Anisotropic two-photon Rabi model: bounds on ⟨σz⟩

A doublet (σz = ±1, σ₊ = σ₋† = |↑⟩⟨↓|) couples to an untruncated oscillator a. In units of a's quantum,
H = a†a + 0.25σz + 0.6(a²σ₊ + a†²σ₋) + 0.1(a†²σ₊ + a²σ₋).
Enclose ⟨σz⟩ in the lowest of the states that H connects to |0,↑⟩ (no quanta).

Bounds are rounded outwards (lower ones down, upper ones up), and pivots are rounded down. Widths come from the printed numbers.

a²σ₋ annihilates |0,↑⟩, and a†²σ₋ and a†²σ₊ alternately generate |0,↑⟩, |2,↓⟩, |4,↑⟩, |6,↓⟩, |8,↑⟩, …. In this chain d(n) = ⟨n|H|n⟩ and β(n) = ⟨n−1|H|n⟩², counting sites from 0.
|4j,↑⟩: d(2j) = 4j + 0.25, β(2j) = 0.01(4j)(4j−1).
|4j+2,↓⟩: d(2j+1) = (4j+2) − 0.25 = 4j + 1.75, β(2j+1) = 0.36(4j+2)(4j+1).
Thus d = 0.25, 1.75, 4.25, 5.75, 8.25, 9.75, 12.25, 13.75, … and β = 0, 0.72, 0.12, 10.8, 0.56, 32.4, 1.32, 65.52, ….

The lowest state is a trial state for H + εσz, whose lowest level therefore obeys E(ε) ≤ E(0) + ε⟨σz⟩. So E(0) is needed from above, and E(±ε) from below. The state ψ = (100, −46, 6, −3) has Σψ² = 12161 and Σdψ² = 2500 + 3703 + 153 + 51.75 = 6407.75, and the links subtract 2(4600√0.72 + 276√0.12 + 18√10.8) ≥ 8115.9, so ⟨H⟩ ≤ (6407.75 − 8115.9)/12161 ≤ −0.1404. Its own value of σz, (10000 − 2116 + 36 − 9)/12161 ≈ 0.651, is no bound.

For ε = 0.05, d(2j) = 4j + 0.3 and d(2j+1) = 4j + 1.7. For any weight q > 0, a link can lower the energy by at most qψ(n)² + (β/q)ψ(n−1)², by a completed square. So H ≥ diag R, with R(n) = d(n) − q(n) − β(n+1)/q(n+1) and q(0) = 0. The weights q(2j) = 0.5(4j) and q(2j+1) = 0.9(4j+2) give
R(2j) = 4j + 0.3 − 0.5(4j) − 0.4(4j+1) = 0.4j − 0.1,
R(2j+1) = 4j + 1.7 − 0.9(4j+2) − 0.02(4j+3) = 0.32j − 0.16.
Beyond site 3, R(n) ≥ R(5) = 0.48 ≥ x = −0.109, so there the pivots of H − x, eliminated inwards by p(n) = d(n) − x − β(n+1)/p(n+1), are at least q(n). From q(4) = 4, rounding down:
p(3): 5.809 − 0.56/4 → 5.669
p(2): 4.409 − 10.8/5.669 → 2.5039
p(1): 1.809 − 0.12/2.5039 → 1.761
p(0): 0.409 − 0.72/1.761 → 0.0001
All are positive, so E(0.05) ≥ −0.109.

For ε = −0.05, d(2j) = 4j + 0.2 and d(2j+1) = 4j + 1.8. The same q gives R(2j) = 0.4j − 0.2 and R(2j+1) = 0.32j − 0.06. Beyond site 3, R(n) ≥ R(5) = 0.58 ≥ x = −0.1739, and from q(4) = 4:
p(3): 5.9739 − 0.56/4 → 5.8339
p(2): 4.3739 − 10.8/5.8339 → 2.5226
p(1): 1.9739 − 0.12/2.5226 → 1.9263
p(0): 0.3739 − 0.72/1.9263 → 0.0001
So E(−0.05) ≥ −0.1739.

Hence ⟨σz⟩ ≥ (−0.109 + 0.1404)/0.05 = 0.628 and ⟨σz⟩ ≤ (−0.1404 + 0.1739)/0.05 = 0.67. With more digits in the energies:
last site kept | ε | lower | upper | width/range of σz
1 | ±0.1 | 0.51 | 0.78 | 0.14
1 | ±0.01 | −0.40 | 1.69 | 1.0
1 | ±0.001 | −9.8 | 11.1 | 10
3 | ±0.1 | 0.620 | 0.676 | 0.028
3 | ±0.01 | 0.632 | 0.667 | 0.018
3 | ±0.001 | 0.50 | 0.80 | 0.15
9 | ±0.1 | 0.622 | 0.675 | 0.027
9 | ±0.01 | 0.6470 | 0.6522 | 0.0026
9 | ±0.001 | 0.64935 | 0.64988 | 2.7e-4

The curvature −E″(0) ≈ 0.52 adds about 0.52|ε| to the width at small ε, while errors in the energies are divided by |ε|. From the row with last site 9 and ε = ±0.001, 0.64935 ≤ ⟨σz⟩ ≤ 0.64988.